Extinction rate of a population with one-way infection, erosion and death by crowding

Each site of an infinite chain is empty (0) or holds a particle (1). Strings of adjacent sites change as follows:
1 → 0 at rate 1
10 → 11 at rate 0.75
10 → 00 and 01 → 00 at rate 0.25 each
111 → 101 at rate 0.5
Bound the gap α above the empty state: the supremum of the rates at which the mean particle number decays exponentially from every finite start.

Bounds are rounded outwards (lower ones down, upper ones up). Percentages come from the printed bounds.

Let [w] count the occurrences of a pattern w, with * for any site, and let a prime denote the expected rate of change. Empty sites can be eliminated, as in [10] = [1] − [11]. Then
[1]′ = −0.75[1] − 0.25[11] − 0.5[111]
[11]′ = 0.75[1] − 3.25[11] + 0.75[1*1] − 1.25[111]
[1*1]′ = 0.75[11] − 3[1*1] − 0.25[111] + 0.75[1**1] + 0.25[1*11] − 0.5[11*1] − [1111]
[111]′ = 0.75[11] + 0.75[1*1] − 5.5[111] + 0.75[1*11] − 1.25[1111]

Lower bounds. These equations need not close. It is enough to find a combination F, at least a multiple of the particle number, with F′ ≤ −γF in every finite configuration; then α ≥ γ.
- F = [1] has F′ = −0.75[1] − 0.25[11] − 0.5[111]. On the configurations 1, 11, 101, 111, 1001, 1011, 1101, 1111, −F′/F is 0.75, 0.88, 0.75, 1.08, 0.75, 0.83, 0.83, 1.19. In general −F′ − 0.75F = 0.25[11] + 0.5[111] ≥ 0, so α ≥ 0.75.
- F = 10[1] − [11] = 9[1] + [01] has F′ = −8.25[1] + 0.75[11] − 0.75[1*1] − 3.75[111]. On the configurations 1, 11, 101, 111, 1001, 1011, 1101, 1111, −F′/F is 0.83, 0.83, 0.86, 0.99, 0.83, 0.85, 0.85, 1.07. In general −F′ − 0.82F = 0.05[1] + 0.07[11] + 0.75[101] + 4.5[111] ≥ 0, so α ≥ 0.82.
- F = 20[1] − 3[11] − [1*1] − [111] = 15[1] + 4[01] + [001] + 2[011] has F′ = −17.25[1] + 3.25[11] − 0.5[111] − 0.75[1**1] − [1*11] + 0.5[11*1] + 2.25[1111]. On the configurations 1, 11, 101, 111, 1001, 1011, 1101, 1111, −F′/F is 0.86, 0.84, 0.88, 0.88, 0.88, 0.90, 0.87, 0.88. In general −F′ − 0.84F = 0.085[1] + 1.205[101] + 0.815[111] + 0.365[0010] + [0111] + 0.75[1001] + 1.385[1011] + 0.25[1101] ≥ 0, so α ≥ 0.84.

Upper bounds. Ending the process once its particles span more than 3 sites only speeds the decay. The shapes 1, 11, 101, 111 then have the generator G = [[−2.25,0.75,0,0], [2.5,−3.25,0,0.75], [3,0,−4.5,0.75], [0,2.5,1.5,−4.75]]. The vector f = (11, 18, 13, 17) has −Gf = (11.25, 18.25, 12.75, 16.25) ≤ 1.03f, so α ≤ 1.03. Widths 2, 4, 6, 9, 12 with f optimized give 1.30, 0.918, 0.8699, 0.86251, 0.862150 (the last in 4 s).

An F with F′ ≥ −γF likewise gives α ≤ γ. Linear programs over the patterns up to each length, verified in integers, give:
length | α ≥ | α ≤ | seconds
1 | 0.750 | 1.50 | 0.2
2 | 0.827 | 1.08 | 0.2
3 | 0.8567 | 0.919 | 0.2
4 | 0.86186 | 0.879 | 0.2
5 | 0.862100 | 0.8677 | 0.3
6 | 0.862120 | 0.8641 | 0.7
8 | 0.862120 | 0.86237 | 12

So 0.862120 ≤ α ≤ 0.862150, a width of 0.0035% of the upper bound. Counts of single sites reach 87% of the upper bound.